# A lower bound from local energies: one C–H σ bond and one C–O σ bond of methyloxirane

Methyloxirane (C₃H₆O, SMILES CC1CO1, with its heavy atoms numbered from the left). Bond lengths in Å: C2–O 1.40; C2–H8 1.09. We keep 4 electrons in 4 atom-centred combinations of RHF/6-31G* orbitals, and freeze the other 28. They are 1 = sp(C2→H8), 2 = s(H8), 3 = sp(C2→O), 4 = sp(O→C2). Only the Coulomb integrals (pp|qq) and the larger exchange integrals (pq|pq) are kept, and the mean field of the others is included in h. Off-diagonal elements of h that are smaller than 30 millihartree are dropped.

H = Σ h_pq E_pq + ½ Σ (pq|rs) (E_pq E_rs − δ_qr E_ps), where E_pq = a†_p↑ a_q↑ + a†_p↓ a_q↓. It is defined by these rounded integrals, in units of 5 millihartree, with h_pq = h_qp and (pq|rs) = (qp|rs) = (rs|pq). Any others are zero.
h11 = −387, h22 = −296, h33 = −380, h44 = −402, h12 = −84, h13 = −11, h14 = −10, h24 = −8, h34 = −88
(11|11) = 167, (11|22) = 101, (11|33) = 130, (11|44) = 76, (22|22) = 161, (22|33) = 75, (22|44) = 53, (33|33) = 155, (33|44) = 104, (44|44) = 197
(13|13) = 13

Proved bounds are rounded outwards, and the gaps between them come from the printed numbers. Means, estimates and other approximate numbers below are rounded one at a time, so a list of them can miss its exact total in the last digit, and one that shows as zero may just be small. The bounds and gains that are used to compare choices come from unrounded coefficients, so a proof with rounded ones can differ from them. Choices that are combined are tuned again together, so their gains do not simply add.

The aim is to bound the lowest energy E with two up and two down electrons from below, using only a guess at the sizes of the ground state's amplitudes.

## A trial state

For an upper bound use a Gutzwiller state ψ. Start from the determinant with these molecular orbitals, given as unnormalized combinations of orbitals 1 to 4:
two electrons in each of (46, 50, 0, 1) and (1, −1, 31, 50)
Expand it in occupations of the original orbitals, and multiply each term by g_p for every doubly occupied p, with g = (1, 0.7, 0.95, 0.7).
Let z1 be the number of electrons in orbital 1 minus one, m1 its up electrons minus its down electrons, and so on. Summing exactly over the determinants of ψ gives, after rounding,
⟨z⟩ ≈ (0.08, −0.08, −0.26, 0.26)
⟨z²⟩ ≈ (0.42, 0.42, 0.45, 0.45)
The off-diagonal elements of h contribute −332.21 to its energy and the rest of H −893.82, both rounded up, so E ≤ −1226.03.

## One square for each pair of determinants

Choose any positive number u_I for each determinant I. If H connects I and J by the element t, take the vector v = u_J |I⟩ ± u_I |J⟩, with the sign of t. The nonnegative operator |t| v v†/(u_I u_J) has that same element, and has |t| u_J/u_I and |t| u_I/u_J on its diagonal. Subtracting one of these for every such pair leaves a diagonal operator, with the values
e_I = H_II − Σ_J |H_IJ| u_J/u_I, summed over J ≠ I.
So E is at least the lowest of these local energies, which is Barta's inequality. The off-diagonal elements of H are the h_pq, for an electron that moves between p and q, and the exchange integrals (pq|pq), for two opposite spins that change places or a pair that moves. Measure the local energies from −939, the lowest H_II, and write a determinant by what each orbital holds.

Taking every u = 1 gives Gershgorin's bound.

The lowest local energies are those of these determinants, and of any with the same sum:
|↑↓02⟩: 8 − 2·88 − 2·84 − 11 − 10 − 8 = −365
|↑↓↓↑⟩: 13 − 2·88 − 2·84 − 2·11 − 2·8 − 13 = −382
|2002⟩: 29 − 2·88 − 2·84 − 2·11 − 2·8 − 13 = −366
So E ≥ −939 − 382 = −1321. The mean local energy, weighted by u², is about −184.94.
That mean is the energy of u itself when the signs are ignored, so no choice of u can give a bound above it.

## Improving the guess

Raising u for a determinant raises its own local energy and lowers its neighbours'. So u should grow where the local energy is lowest. Take u to be a product of factors g^f, like a Jastrow factor, where each f is a simple function of the occupations. These are the families to try:
- each orbital's charge: z1, z2, z3, z4
- Gutzwiller factors: z1², z2², z3², z4²
- spins across the strong hops: m1 m2, m3 m4
- charges across the strong hops: z1 z2, z3 z4
- both ends of a strong hop charged: z1² z2², z3² z4²
- other pairs of charges: z1 z3, z1 z4, z2 z3, z2 z4
- other coupled spins: m1 m3, m1 m4, m2 m4
A family is promising if it accounts for much of the variation in the local energy. So each round shows the share of its variance, weighted by u², that a least-squares fit gains from the family. But the bound depends only on the lowest local energies, so a family helps only if it tells those determinants from their neighbours. The last column is the lowest local energy with that family added, when all the g are tuned to make it highest (computed, not proved). We take the best by that column, for up to four rounds. After each choice we tune the g with a preference for values near 1, round them, and then adjust them in steps of 0.01 to raise the bound. That preference, as well as the rounding, can leave the bound below the value in the table.

## Round 1

| family | share of the variance | lowest local energy |
| --- | --- | --- |
| each orbital's charge | 14% | −382.0 |
| Gutzwiller factors | 14% | −374.1 |
| spins across the strong hops | 43% | −372.8 |
| charges across the strong hops | 37% | −375.3 |
| both ends of a strong hop charged | 0% | −374.9 |
| other pairs of charges | 63% | −363.3 |
| other coupled spins | 15% | −360.2 |

Take other coupled spins. Tuning, rounding and adjusting the g gives
u = 1.39^(m1 m3) · 2.56^(m1 m4) · 1.86^(m2 m4)

The lowest local energies are those of these determinants, and of any with the same sum, where the ratios are shown rounded:
|↑↓↑↓⟩: 0 − 364·0.990176 ≈ −360.42
|↑↓↓↑⟩: 13 − 344·1.00992 − 22·0.54297 − 16·0.72656 − 13·0.15259 ≈ −359.97
|↑↑↓↓⟩: 13 − 20·6.6186 − 13·6.5536 − 22·3.5584 − 16·4.7616 ≈ −359.04
So E ≥ −939 − 360.43 = −1299.43. The mean local energy, weighted by u², is about −197.07.

## Round 2

| family | share of the variance | lowest local energy |
| --- | --- | --- |
| each orbital's charge | 12% | −360.2 |
| Gutzwiller factors | 49% | −351.4 |
| spins across the strong hops | 46% | −356.0 |
| charges across the strong hops | 33% | −356.6 |
| both ends of a strong hop charged | 3% | −356.4 |
| other pairs of charges | 78% | −344.7 |

Take other pairs of charges. Tuning, rounding and adjusting the g gives
u = 1.82^(m1 m3) · 3.68^(m1 m4) · 2.04^(m2 m4) · 2.16^(z1 z3) · 5.29^(z1 z4) · 0.75^(z2 z3) · 1.93^(z2 z4)

The lowest local energies are those of these determinants, and of any with the same sum, where the ratios are shown rounded:
|↑↑↓↓⟩: 13 − 13·13.5424 − 22·3.1007 − 16·3.8897 − 20·2.5828 ≈ −345.16
|0↑↓2⟩: 45 − 84·1.5060 − 88·1.2005 − 19·5.2900 − 10·5.3372 − 10·0.3872 ≈ −344.90
|0022⟩: 143 − 13·15.74106 − 20·5.99265 − 22·4.70868 − 16·3.75357 ≈ −345.13
So E ≥ −939 − 345.16 = −1284.16. The mean local energy, weighted by u², is about −270.01.

## Round 3

| family | share of the variance | lowest local energy |
| --- | --- | --- |
| each orbital's charge | 41% | −344.4 |
| Gutzwiller factors | 32% | −323.4 |
| spins across the strong hops | 32% | −323.4 |
| charges across the strong hops | 32% | −323.4 |
| both ends of a strong hop charged | 32% | −324.2 |

Take Gutzwiller factors. Tuning, rounding and adjusting the g gives
u = 1.87^(m1 m3) · 3.46^(m1 m4) · 1.87^(m2 m4) · 1.93^(z1 z3) · 2.45^(z1 z4) · 1.65^(z2 z3) · 1.93^(z2 z4) · 0.76^(z1²) · 1.15^(z2²) · 1.22^(z3²) · 0.82^(z4²)

The lowest local energies are those of these determinants, and of any with the same sum, where the ratios are shown rounded:
|↑↓↑↓⟩: 0 − 176·0.9898 − 168·0.8648 − 20·0.2517 ≈ −324.53
|↑↓↓↑⟩: 13 − 176·1.0111 − 168·0.8833 − 22·0.2596 − 16·0.2641 − 13·0.0835 ≈ −324.37
|20↑↓⟩: 53 − 84·1.15637 − 88·1.08570 − 84·1.13209 − 88·0.92180 − 11·0.28118 − 10·0.29895 − 8·0.29104 ≈ −324.30
So E ≥ −939 − 324.53 = −1263.53. The mean local energy, weighted by u², is about −275.12.

## Round 4

| family | share of the variance | lowest local energy |
| --- | --- | --- |
| each orbital's charge | 59% | −295.5 |
| spins across the strong hops | 0% | −323.4 |
| charges across the strong hops | 0% | −323.4 |
| both ends of a strong hop charged | 1% | −320.2 |

Take each orbital's charge. Tuning, rounding and adjusting the g gives
u = 1.89^(m1 m3) · 3.37^(m1 m4) · 1.81^(m2 m4) · 1.9^(z1 z3) · 2.46^(z1 z4) · 1.64^(z2 z3) · 1.99^(z2 z4) · 0.76^(z1²) · 1.1^(z2²) · 1.14^(z3²) · 0.73^(z4²) · 0.94^(z1) · 0.85^(z2) · 0.95^(z3) · 1.3^(z4)

The lowest local energies are those of these determinants, and of any with the same sum, where the ratios are shown rounded:
|↑↓↓↑⟩: 13 − 88·1.1560 − 84·0.9385 − 84·0.7674 − 88·0.6173 − 11·0.2585 − 11·0.2530 − 8·0.3315 − 13·0.0881 − 8·0.1417 ≈ −296.90
|↑↑↓↓⟩: 13 − 13·11.3569 − 10·3.5957 − 11·2.9353 − 11·2.8738 − 8·3.7644 − 10·1.8800 − 8·1.6093 ≈ −296.29
|2002⟩: 29 − 168·1.013707 − 176·0.822963 − 22·0.290663 − 16·0.221899 − 13·0.062753 ≈ −296.91
So E ≥ −939 − 296.91 = −1235.91. The mean local energy, weighted by u², is about −289.02.

## Where the slack is

The bound is about 9.88 below the upper bound. In ψ the squares account for 7.93 of that, and local energies above the lowest for 1.95. A perfect u would make all the local energies equal, and give about −1230.65 (computed, not proved), which is the lowest energy if every off-diagonal element of H is made negative. The rest of the way to E is the price of ignoring the signs, which can't all be favourable around every loop of moves.

## Result

So −1235.91 ≤ E ≤ −1226.03 is proved for this Hamiltonian. The window is 9.88 wide (about 49 millihartree). Diagonalizing in floating point gives E ≈ −1226.50, which isn't part of the proof.

# The same method for 4 electrons in 4 orbitals of methyloxirane with its C2–O bond stretched to 1.60 Å

Methyloxirane (C₃H₆O, SMILES CC1CO1, with its heavy atoms numbered from the left), with its C2–O bond stretched from 1.40 to 1.60 Å. Bond lengths in Å: C2–H8 1.08. We keep 4 electrons in 4 atom-centred combinations of RHF/6-31G* orbitals, and freeze the other 28. They are 1 = sp(C2→H8), 2 = s(H8), 3 = sp(C2), 4 = p(O). Only the Coulomb integrals (pp|qq) and the larger exchange integrals (pq|pq) are kept, and the mean field of the others is included in h. Off-diagonal elements of h that are smaller than 30 millihartree are dropped.

H = Σ h_pq E_pq + ½ Σ (pq|rs) (E_pq E_rs − δ_qr E_ps), where E_pq = a†_p↑ a_q↑ + a†_p↓ a_q↓. It is defined by these rounded integrals, in units of 5 millihartree, with h_pq = h_qp and (pq|rs) = (qp|rs) = (rs|pq). Any others are zero.
h11 = −359, h22 = −283, h33 = −326, h44 = −336, h12 = −85, h13 = −8, h14 = 9, h34 = 44
(11|11) = 167, (11|22) = 102, (11|33) = 123, (11|44) = 63, (22|22) = 163, (22|33) = 74, (22|44) = 47, (33|33) = 133, (33|44) = 85, (44|44) = 161
(13|13) = 13

The aim is to bound the lowest energy E with two up and two down electrons from below, using only a guess at the sizes of the ground state's amplitudes.

## A trial state

For an upper bound use a Gutzwiller state ψ. Start from the determinant with these molecular orbitals, given as unnormalized combinations of orbitals 1 to 4:
two electrons in each of (19, 20, 0, 0) and (0, 1, −9, 20)
Expand it in occupations of the original orbitals, and multiply each term by g_p for every doubly occupied p, with g = (1, 0.7, 0.9, 0.65).
Summing exactly over the determinants of ψ gives, after rounding,
⟨z⟩ ≈ (0.11, −0.10, −0.45, 0.45)
⟨z²⟩ ≈ (0.42, 0.42, 0.53, 0.53)
The off-diagonal elements of h contribute −243.85 to its energy and the rest of H −794.58, both rounded up, so E ≤ −1038.43.

## One square for each pair of determinants

The off-diagonal elements of H are the h_pq, for an electron that moves between p and q, and the exchange integrals (pq|pq), for two opposite spins that change places or a pair that moves. Measure the local energies from −831, the lowest H_II, and write a determinant by what each orbital holds.

Taking every u = 1 gives Gershgorin's bound.

The lowest local energies are those of these determinants, and of any with the same sum:
|↑↓02⟩: 0 − 2·85 − 2·44 − 9 − 8 = −275
|↑↓↑↓⟩: 8 − 2·85 − 2·44 − 2·9 = −268
|2002⟩: 21 − 2·85 − 2·44 − 2·8 − 13 = −266
So E ≥ −831 − 275 = −1106. The mean local energy, weighted by u², is about −110.11.

## Improving the guess

Take u to be a product of factors g^f, like a Jastrow factor, where each f is a simple function of the occupations. These are the families to try:
- each orbital's charge: z1, z2, z3, z4
- Gutzwiller factors: z1², z2², z3², z4²
- spins across the strong hops: m1 m2, m3 m4
- charges across the strong hops: z1 z2, z3 z4
- both ends of a strong hop charged: z1² z2², z3² z4²
- other pairs of charges: z1 z3, z1 z4, z2 z3, z2 z4
- other coupled spins: m1 m3, m1 m4
The last column is the lowest local energy with that family added, when all the g are tuned to make it highest (computed, not proved).

## Round 1

| family | share of the variance | lowest local energy |
| --- | --- | --- |
| each orbital's charge | 21% | −268.2 |
| Gutzwiller factors | 17% | −266.0 |
| spins across the strong hops | 38% | −267.2 |
| charges across the strong hops | 31% | −266.9 |
| both ends of a strong hop charged | 0% | −267.0 |
| other pairs of charges | 60% | −264.5 |
| other coupled spins | 12% | −275.0 |

Take other pairs of charges. Tuning, rounding and adjusting the g gives
u = 2.46^(z1 z3) · 2.8^(z1 z4) · 1.11^(z2 z3) · 1.26^(z2 z4)

The lowest local energies are those of these determinants, and of any with the same sum, where the ratios are shown rounded:
|↑↓02⟩: 0 − 88·1.000 − 85·1.003 − 85·0.997 − 9·0.407 − 8·0.357 ≈ −264.52
|2↑0↓⟩: 38 − 85·2.216 − 25·2.460 − 44·0.879 − 13·1.000 ≈ −263.54
|0022⟩: 141 − 18·8.6789 − 13·9.6597 − 16·7.6457 ≈ −263.13
So E ≥ −831 − 264.52 = −1095.52. The mean local energy, weighted by u², is about −135.05.

## Round 2

| family | share of the variance | lowest local energy |
| --- | --- | --- |
| each orbital's charge | 22% | −256.8 |
| Gutzwiller factors | 1% | −239.2 |
| spins across the strong hops | 31% | −238.6 |
| charges across the strong hops | 1% | −239.2 |
| both ends of a strong hop charged | 1% | −239.8 |
| other coupled spins | 21% | −261.2 |

Take spins across the strong hops. Tuning, rounding and adjusting the g gives
u = 1.59^(z1 z3) · 1.91^(z1 z4) · 1.91^(z2 z3) · 2.05^(z2 z4) · 0.86^(m1 m2) · 1.05^(m3 m4)

The lowest local energies are those of these determinants, and of any with the same sum, where the ratios are shown rounded:
|↑↓02⟩: 0 − 88·0.9524 − 85·0.9625 − 85·0.7684 − 9·0.5409 − 8·0.4503 ≈ −239.41
|↑↓↑↓⟩: 8 − 170·0.860 − 88·1.050 − 18·0.473 ≈ −239.11
|2002⟩: 21 − 170·1.03893 − 88·0.85093 − 16·0.43584 − 13·0.07514 ≈ −238.45
So E ≥ −831 − 239.41 = −1070.41. The mean local energy, weighted by u², is about −160.06.

## Round 3

| family | share of the variance | lowest local energy |
| --- | --- | --- |
| each orbital's charge | 40% | −216.6 |
| Gutzwiller factors | 1% | −234.6 |
| charges across the strong hops | 1% | −234.6 |
| both ends of a strong hop charged | 1% | −232.3 |
| other coupled spins | 1% | −234.2 |

Take each orbital's charge. Tuning, rounding and adjusting the g gives
u = 1.07^(z1 z3) · 2.55^(z1 z4) · 1.39^(z2 z3) · 3.11^(z2 z4) · 0.83^(m1 m2) · 0.75^(m3 m4) · 0.93^(z1) · 0.83^(z2) · 0.85^(z3) · 1.52^(z4)

The lowest local energies are those of these determinants, and of any with the same sum, where the ratios are shown rounded:
|2002⟩: 21 − 170·1.0095 − 88·0.7000 − 16·0.2759 − 13·0.0665 ≈ −217.49
|02↑↓⟩: 93 − 170·1.3500 − 44·1.2591 − 44·0.4467 − 8·0.5904 − 9·0.1476 ≈ −217.61
|0202⟩: 105 − 170·1.44 − 88·0.79 − 18·0.47 ≈ −217.78
So E ≥ −831 − 217.78 = −1048.78. The mean local energy, weighted by u², is about −192.11.

## Round 4

| family | share of the variance | lowest local energy |
| --- | --- | --- |
| Gutzwiller factors | 12% | −214.7 |
| charges across the strong hops | 12% | −214.7 |
| both ends of a strong hop charged | 13% | −213.3 |
| other coupled spins | 12% | −212.3 |

Take other coupled spins. Tuning, rounding and adjusting the g gives
u = 2.21^(z1 z3) · 2.56^(z1 z4) · 1.45^(z2 z3) · 1.55^(z2 z4) · 0.83^(m1 m2) · 0.76^(m3 m4) · 0.94^(z1) · 0.85^(z2) · 0.83^(z3) · 1.51^(z4) · 2.07^(m1 m3) · 2.02^(m1 m4)

The lowest local energies are those of these determinants, and of any with the same sum, where the ratios are shown rounded:
|2002⟩: 21 − 170·1.0054 − 88·0.6674 − 16·0.2540 − 13·0.0566 ≈ −213.45
|02↑↓⟩: 93 − 85·1.3654 − 85·1.3002 − 44·1.2759 − 44·0.4527 − 8·0.2939 − 9·0.1475 ≈ −213.31
|0202⟩: 105 − 170·1.44383 − 88·0.78374 − 18·0.23031 ≈ −213.57
So E ≥ −831 − 213.57 = −1044.57. The mean local energy, weighted by u², is about −205.18.

## Where the slack is

The bound is about 6.14 below the upper bound. In ψ the squares account for 4.31 of that, and local energies above the lowest for 1.82. Rounding accounts for the remaining 0.01. A perfect u would make all the local energies equal, and give about −1040.19 (computed, not proved), which is the lowest energy if every off-diagonal element of H is made negative. The rest of the way to E is the price of ignoring the signs, which can't all be favourable around every loop of moves.

## Result

So −1044.57 ≤ E ≤ −1038.43 is proved for this Hamiltonian. The window is 6.14 wide (about 31 millihartree). Diagonalizing in floating point gives E ≈ −1039.00, which isn't part of the proof.

# The same method for 4 electrons in 4 orbitals of methyloxirane with its C2–O bond stretched to 1.80 Å

Methyloxirane (C₃H₆O, SMILES CC1CO1, with its heavy atoms numbered from the left), with its C2–O bond stretched from 1.40 to 1.80 Å. Bond lengths in Å: C2–H8 1.08. We keep 4 electrons in 4 atom-centred combinations of RHF/6-31G* orbitals, and freeze the other 28. They are 1 = sp(C2→H8), 2 = s(H8), 3 = p(C2), 4 = p(O). Only the Coulomb integrals (pp|qq) and the larger exchange integrals (pq|pq) are kept, and the mean field of the others is included in h. Off-diagonal elements of h that are smaller than 30 millihartree are dropped.

H = Σ h_pq E_pq + ½ Σ (pq|rs) (E_pq E_rs − δ_qr E_ps), where E_pq = a†_p↑ a_q↑ + a†_p↓ a_q↓. It is defined by these rounded integrals, in units of 5 millihartree, with h_pq = h_qp and (pq|rs) = (qp|rs) = (rs|pq). Any others are zero.
h11 = −346, h22 = −277, h33 = −312, h44 = −316, h12 = −85, h14 = 7, h34 = 31
(11|11) = 167, (11|22) = 102, (11|33) = 121, (11|44) = 56, (22|22) = 164, (22|33) = 74, (22|44) = 44, (33|33) = 124, (33|44) = 73, (44|44) = 151
(13|13) = 13

The aim is to bound the lowest energy E with two up and two down electrons from below, using only a guess at the sizes of the ground state's amplitudes.

## A trial state

For an upper bound use a Gutzwiller state ψ. Start from the determinant with these molecular orbitals, given as unnormalized combinations of orbitals 1 to 4:
two electrons in each of (48, 50, −1, −1) and (0, 1, −22, 50)
Expand it in occupations of the original orbitals, and multiply each term by g_p for every doubly occupied p, with g = (1, 0.7, 0.7, 0.65).
Summing exactly over the determinants of ψ gives, after rounding,
⟨z⟩ ≈ (0.11, −0.11, −0.49, 0.49)
⟨z²⟩ ≈ (0.42, 0.42, 0.53, 0.53)
The off-diagonal elements of h contribute −218.36 to its energy and the rest of H −768.23, both rounded up, so E ≤ −986.59.

## One square for each pair of determinants

The off-diagonal elements of H are the h_pq, for an electron that moves between p and q, and the exchange integrals (pq|pq), for two opposite spins that change places or a pair that moves. Measure the local energies from −802, the lowest H_II, and write a determinant by what each orbital holds.

Taking every u = 1 gives Gershgorin's bound.

The lowest local energies are those of these determinants, and of any with the same sum:
|↑↓02⟩: 0 − 2·85 − 2·31 − 7 = −239
|↑↓↑↓⟩: 8 − 2·85 − 2·31 − 2·7 = −238
|2002⟩: 20 − 2·85 − 2·31 − 13 = −225
So E ≥ −802 − 239 = −1041. The mean local energy, weighted by u², is about −79.94.

## Improving the guess

Take u to be a product of factors g^f, like a Jastrow factor, where each f is a simple function of the occupations. These are the families to try:
- each orbital's charge: z1, z2, z3, z4
- Gutzwiller factors: z1², z2², z3², z4²
- spins across the strong hops: m1 m2, m3 m4
- charges across the strong hops: z1 z2, z3 z4
- both ends of a strong hop charged: z1² z2², z3² z4²
- other pairs of charges: z1 z3, z1 z4, z2 z3, z2 z4
- other coupled spins: m1 m3, m1 m4
The last column is the lowest local energy with that family added, when all the g are tuned to make it highest (computed, not proved).

## Round 1

| family | share of the variance | lowest local energy |
| --- | --- | --- |
| each orbital's charge | 27% | −238.0 |
| Gutzwiller factors | 18% | −228.1 |
| spins across the strong hops | 35% | −231.4 |
| charges across the strong hops | 26% | −231.9 |
| both ends of a strong hop charged | 0% | −231.6 |
| other pairs of charges | 55% | −233.5 |
| other coupled spins | 10% | −239.0 |

Take Gutzwiller factors. Tuning, rounding and adjusting the g gives
u = 0.72^(z1²) · 1.33^(z2²) · 1.66^(z3²) · 0.65^(z4²)

The lowest local energies are those of these determinants, and of any with the same sum, where the ratios are shown rounded:
|↑↓02⟩: 0 − 170·0.9576 − 62·0.9268 − 7·1.1077 ≈ −228.01
|↑↓↑↓⟩: 8 − 170·0.9576 − 62·1.0790 − 14·0.4680 ≈ −228.24
|2002⟩: 20 − 170·1.0443 − 62·0.9268 − 13·1.0000 ≈ −227.99
So E ≥ −802 − 228.25 = −1030.25. The mean local energy, weighted by u², is about −59.48.

## Round 2

| family | share of the variance | lowest local energy |
| --- | --- | --- |
| each orbital's charge | 18% | −200.4 |
| spins across the strong hops | 17% | −226.4 |
| charges across the strong hops | 24% | −221.0 |
| both ends of a strong hop charged | 2% | −225.3 |
| other pairs of charges | 24% | −207.6 |
| other coupled spins | 17% | −223.0 |

Take each orbital's charge. Tuning, rounding and adjusting the g gives
u = 0.71^(z1²) · 1.21^(z2²) · 1.34^(z3²) · 0.56^(z4²) · 1.06^(z1) · 0.9^(z2) · 0.76^(z3) · 1.37^(z4)

The lowest local energies are those of these determinants, and of any with the same sum, where the ratios are shown rounded:
|↑↓02⟩: 0 − 85·1.0118 − 85·0.7294 − 62·0.7393 − 7·0.9810 ≈ −200.71
|↑↓↑↓⟩: 8 − 85·1.011829 − 85·0.729425 − 31·1.352695 − 31·0.416280 − 7·0.513879 − 7·0.307632 ≈ −200.60
|2002⟩: 20 − 170·0.9883 − 62·0.7393 − 13·0.5141 ≈ −200.53
So E ≥ −802 − 200.71 = −1002.71. The mean local energy, weighted by u², is about −89.12.

## Round 3

| family | share of the variance | lowest local energy |
| --- | --- | --- |
| spins across the strong hops | 23% | −198.5 |
| charges across the strong hops | 28% | −196.0 |
| both ends of a strong hop charged | 7% | −197.1 |
| other pairs of charges | 28% | −192.4 |
| other coupled spins | 23% | −195.7 |

Take other pairs of charges. Tuning, rounding and adjusting the g gives
u = 0.76^(z1²) · 1.11^(z2²) · 0.86^(z3²) · 0.76^(z4²) · 0.9^(z1) · 0.8^(z2) · 0.82^(z3) · 1.7^(z4) · 1.98^(z1 z3) · 2.16^(z1 z4) · 1.69^(z2 z3) · 1.74^(z2 z4)

The lowest local energies are those of these determinants, and of any with the same sum, where the ratios are shown rounded:
|↑↓02⟩: 0 − 85·1.0056 − 85·0.7077 − 62·0.7380 − 7·0.2674 ≈ −193.26
|2002⟩: 20 − 170·0.99445 − 62·0.69651 − 13·0.06230 ≈ −193.05
|0220⟩: 208 − 170·1.2586 − 62·2.9936 − 13·0.0904 ≈ −192.74
So E ≥ −802 − 193.26 = −995.26. The mean local energy, weighted by u², is about −140.52.

## Round 4

| family | share of the variance | lowest local energy |
| --- | --- | --- |
| spins across the strong hops | 42% | −190.2 |
| charges across the strong hops | 0% | −192.4 |
| both ends of a strong hop charged | 1% | −188.9 |
| other coupled spins | 42% | −186.8 |

Take other coupled spins. Tuning, rounding and adjusting the g gives
u = 0.7^(z1²) · 1.2^(z2²) · 0.83^(z3²) · 0.83^(z4²) · 0.97^(z1) · 0.88^(z2) · 0.74^(z3) · 1.6^(z4) · 2.03^(z1 z3) · 2.11^(z1 z4) · 1.61^(z2 z3) · 1.54^(z2 z4) · 2.73^(m1 m3) · 2.63^(m1 m4)

The lowest local energies are those of these determinants, and of any with the same sum, where the ratios are shown rounded:
|↑↓02⟩: 0 − 85·1.0061 − 85·0.7013 − 31·0.6969 − 31·0.6468 − 7·0.2519 ≈ −188.55
|↑↓↑↓⟩: 8 − 85·0.892 − 85·0.734 − 31·1.435 − 31·0.307 − 7·0.438 − 7·0.161 ≈ −188.41
|↑↓↓↑⟩: 21 − 85·0.96111 − 85·0.79104 − 31·1.54615 − 31·0.33073 − 13·0.14457 ≈ −188.00
So E ≥ −802 − 188.55 = −990.55. The mean local energy, weighted by u², is about −176.77.

## Where the slack is

The bound is about 3.96 below the upper bound. In ψ the squares account for 2.28 of that, and local energies above the lowest for 1.68. A perfect u would make all the local energies equal, and give about −987.28 (computed, not proved), which is the lowest energy if every off-diagonal element of H is made negative. The rest of the way to E is the price of ignoring the signs, which can't all be favourable around every loop of moves.

## Result

So −990.55 ≤ E ≤ −986.59 is proved for this Hamiltonian. The window is 3.96 wide (about 20 millihartree). Diagonalizing in floating point gives E ≈ −987.26, which isn't part of the proof.